From density inequalities to an energy bound: Re⁵⁸⁺

Re⁵⁸⁺ (chlorine-like rhenium) has 17 electrons and a fixed nucleus, with H = Σᵢ(−½∇ᵢ² − 75/rᵢ) + W (continuum, nonrelativistic, atomic units), where W sums 1/rᵢⱼ over 136 pairs. A state with density ρ has kinetic energy T ≥ K∫ρ^(5/3) with K = 2.235 (Lieb–Thirring, with Frank, Hundertmark, Jex and Nam's constant), and ⟨W⟩ ≥ D(ρ) − C∫ρ^(4/3) with C = 1.68 (Lieb–Oxford), where D is the Hartree energy. Use them to bound Re⁵⁸⁺'s lowest energy E.

Bounds are rounded outwards (lower ones down, upper ones up). Gaps and percentages come from the printed numbers.

The Hartree–Fock determinant [Ne] 3s² 3p⁵ ²P° gives E ≤ −12243. It has T = 12243 against K∫ρ^(5/3) = 8875, and a repulsion 158 below its Hartree energy against the allowance C∫ρ^(4/3) = 336 (ρ spherically averaged). So Lieb–Thirring gives away 3368, or 28% of T, and Lieb–Oxford 178.

Without W, Lieb–Thirring gives E ≥ −1.471 × 75² × 17^(1/3) ≥ −21276, where the exact shells give −75²(2/2 + 8/8 + 7/18) ≥ −13438. To keep W, use D(ρ) ≥ ∫Vρ − D(σ), which drops D(ρ − σ) ≥ 0. Here σ is a sum of Gaussians of charges q and radii a, with the potential V = Σq erf(r/a)/r. Then E ≥ 17μ − D(σ) + ∫min[Kρ^(5/3) − Cρ^(4/3) − (75/r − V + μ)ρ], minimized over ρ at each point. With (q, a) = (0.16, 0.0022), (0.99, 0.01), (3.9, 0.031), (11.9, 0.083) and μ = −290, E ≥ −19804. That is still 6366 below the bare shells.

Instead, apply Lieb–Thirring only to a share ε of T, just to tame the concave term, and keep the rest exact. As f(ρ) = εKρ^(5/3) − Cρ^(4/3) ≥ −C²ρ/(4εK), that costs about εT + 17C²/(4εK) = 12243ε + 5.37/ε, which suggests ε ≈ 0.021. The full bound is best at ε = 0.021, which leaves 17 electrons in h = −0.4895∇² − 75/r + V − C²/(0.084K), a shift of about 15.0. Then (q, a) = (1.3, 0.012), (6.4, 0.049), (9.2, 0.15) gives D(σ) ≤ 1311.6 (the unrounded sum of self-energies near 56.2, 333, 225 and cross terms near 186, 89.7, 421) and, per electron, the lower bounds 1s² −2609.0, 2s² −567.0, 2p⁶ −551.3, 3s² −237.1, 3p⁵ −231.2, so E ≥ −11290.0 − 1311.6 ≥ −12602.

A better line under f is a tangent to its convex envelope g, taken at the local value of σ: f(ρ) ≥ g(σ) + g′(σ)(ρ − σ). For ε = 0.027, g = f above ρ = (C/(2εK))³ = 2697, where the determinant has about 5.3 electrons. Now h = −0.4865∇² − 75/r + V + g′(σ), with (q, a) = (0.18, 0.0062), (1.3, 0.014), (6.5, 0.051), (9, 0.15). The tables give its terms at a few radii (adding V's parts as rounded), and then its filled levels beside the unscreened ones.

r | σ | V | g′(σ)
0.01 | 70100 | 18 + 89 + 142 + 68 = 317 | 78.6
0.02 | 19100 | 9 + 62 + 137 + 67 = 275 | 12.0
0.05 | 3790 | 4 + 26 + 108 + 65 = 203 | −10.5
0.1 | 495 | 2 + 13 + 65 + 59 = 139 | −11.7
0.2 | 80.9 | 0.9 + 6.5 + 32.5 + 42.3 = 82.2 | −11.7
0.5 | 0.00716 | 0.4 + 2.6 + 13.0 + 18.0 = 34.0 | −11.7

subshell | electrons | −75²/(1.946n²) | determinant's orbital energy | level ≥
1s | 2 | −2891 | −2589 | −2567.9
2s | 2 | −723 | −559 | −561.3
2p | 6 | −723 | −543 | −548.0
3s | 2 | −321 | −225 | −233.5
3p | 5 | −321 | −219 | −228.1

With D(σ) ≤ 1335.9 (the unrounded sum of self-energies near 2.08, 48.2, 330, 215 and cross terms near 17.2, 25.7, 12.2, 180, 87.6, 417) and ∫[σg′(σ) − g(σ)] ≤ 70.3, E ≥ −11153.9 − 1335.9 − 70.3 ≥ −12561. Other shares, with σ refitted, give:

ε | constant shift: E ≥ | tangent: E ≥ | gain
0.007 | −12938 | −12938 | none
0.01 | −12745 | −12744 | 1
0.05 | −12830 | −12606 | 224
0.1 | −13483 | −12780 | 703

Evaluating each step in the determinant splits the gap (uncertified):

step | constant, ε = 0.021 | tangent, ε = 0.027
Lieb–Oxford | 178.0 | 178.0
Lieb–Thirring on εT | 70.7 | 90.9
replacing f by a line | 105.6 | 44.7
D(ρ − σ) | 0.2 | 0.4
the rest (orbital relaxation, mesh and rounding) | 4.5 | 4.0

The pointwise, constant and tangent bounds miss the determinant by 62%, 2.9% and 2.6% of its energy. In the last, Lieb–Oxford causes 56% of the gap. The bound −12561 closes 73% of the bare shells' gap. Onsager's smearing, which needs no share of T, gives the best bound, E ≥ −12385. The pointwise, constant and tangent bounds took 0.8, 0.8 and 4 seconds, but the constant one started from the σ of Onsager's bound, which took 2.